Proving the ground-state spin of a seven-site cluster with six bonds as a hopping varies

The seven sites have one orbital each, and the six bonds are 1–2–3–4, 3–5, 3–6 and 3–7. The Hamiltonian is H = −t Σ hᵢⱼ + U Σ nᵢ↑nᵢ↓, where hᵢⱼ = Σσ (c†ᵢσ cⱼσ + h.c.) hops along a bond. Here t = 1 and U = 4, so energies are in units of t.

Let H(λ) be this Hamiltonian with the hopping on 2–3 multiplied by λ. E(S) is the finite model's lowest energy with four electrons and total spin S. Which spin is lowest at each point of 0.6 ≤ λ ≤ 2?

Lower bounds are rounded down, intervals where the spin is proved are rounded inwards, and those that contain a crossing outwards. Percentages come from the printed intervals.

Values on a grid prove nothing in between, but each E is a minimum of functions linear in λ, and so is concave. It therefore lies above the chord through any two lower bounds, between their points, and below the straight line ⟨H(λ)⟩ of any one trial state, whose slope is that state's hopping energy on the scaled bonds per unit λ. The lower bounds below come from verified Cholesky factorizations (the numbers of multiplets are 196 for S = 0 and 210 for S = 1; 0.2 s in all), and the lines from the lowest state at each point, rounded upwards.

λ | E(0) ≥ | line above E(0) | E(1) ≥ | line above E(1) | other spins ≥
0.6 | −4.1705 | −3.9596 − 0.3513λ | −4.1361 | −3.8903 − 0.4094λ | −3.0595
0.82 | −4.2616 | −3.8712 − 0.4759λ | −4.2413 | −3.7935 − 0.546λ | −3.1101
1 | −4.3562 | −3.7812 − 0.5749λ | −4.3491 | −3.699 − 0.6499λ | −3.1623
1.1 | −4.4164 | −3.7249 − 0.6284λ | −4.4168 | −3.6418 − 0.7045λ | −3.1954
1.2 | −4.4818 | −3.6646 − 0.6809λ | −4.4899 | −3.5818 − 0.7567λ | −3.2311
1.5 | −4.7190 | −3.3993 − 0.8797λ | −4.7389 | −3.3892 − 0.8997λ | −3.3542
1.74 | −4.9425 | −3.2353 − 0.981λ | −4.9671 | −3.2263 − 1.0004λ | −3.4681
2 | −5.2106 | −3.0512 − 1.0796λ | −5.2401 | −3.0449 − 1.0975λ | −3.6056

The lines above E(1) from λ = 1.2 and 1.5 meet at λ ≈ 1.3469, at a height of −4.6010. The nearest rival chord, under E(0), is at −4.5979 there and clears both ends too, so S = 1 on that whole interval. Between λ = 1 and 1.1, the chord under E(1) minus the line −3.7812 − 0.5749λ above E(0) goes from 0.0070 to −0.00321, which gives S = 0 from 1 up to 1.068. Between λ = 1.2 and 1.1, the chord under E(0) minus the line −3.5818 − 0.7567λ above E(1) goes from 0.00804 to −0.00223, which gives S = 1 from 1.2 down to 1.122. The points were chosen one at a time, each near the middle of a stretch that was still open, skipping any where the two lowest E(S) nearly tie numerically at both ends. Using every interval's chords and the lines from its two ends, they decide this much:

point added | proved | share of the range left open
0.6 and 2 | S = 0 on (0.6, 0.67); S = 1 on (1.92, 2) | 89%
1 | S = 0 on (0.6, 0.78) and (0.84, 1.02); S = 1 on (1.88, 2) | 66%
1.5 | S = 0 on (0.6, 0.78) and (0.84, 1.03); S = 1 on (1.39, 1.73) and (1.75, 2) | 31%
1.2 | S = 0 on (0.6, 0.789) and (0.835, 1.054); S = 1 on (1.138, 1.736) and (1.744, 2) | 9.9%
1.1 | S = 0 on (0.6, 0.789) and (0.835, 1.086); S = 1 on (1.097, 1.736) and (1.744, 2) | 4.6%
0.82 | S = 0 on (0.6, 1.086); S = 1 on (1.097, 1.736) and (1.744, 2) | 1.4%
1.74 | S = 0 on (0.6, 1.086); S = 1 on (1.097, 2) | 0.79%

The singlet and the triplet cross somewhere in 1.086 ≤ λ ≤ 1.097. At λ = 1.1 their lines' slopes are −0.6284 and −0.7045, so raising λ favours the triplet.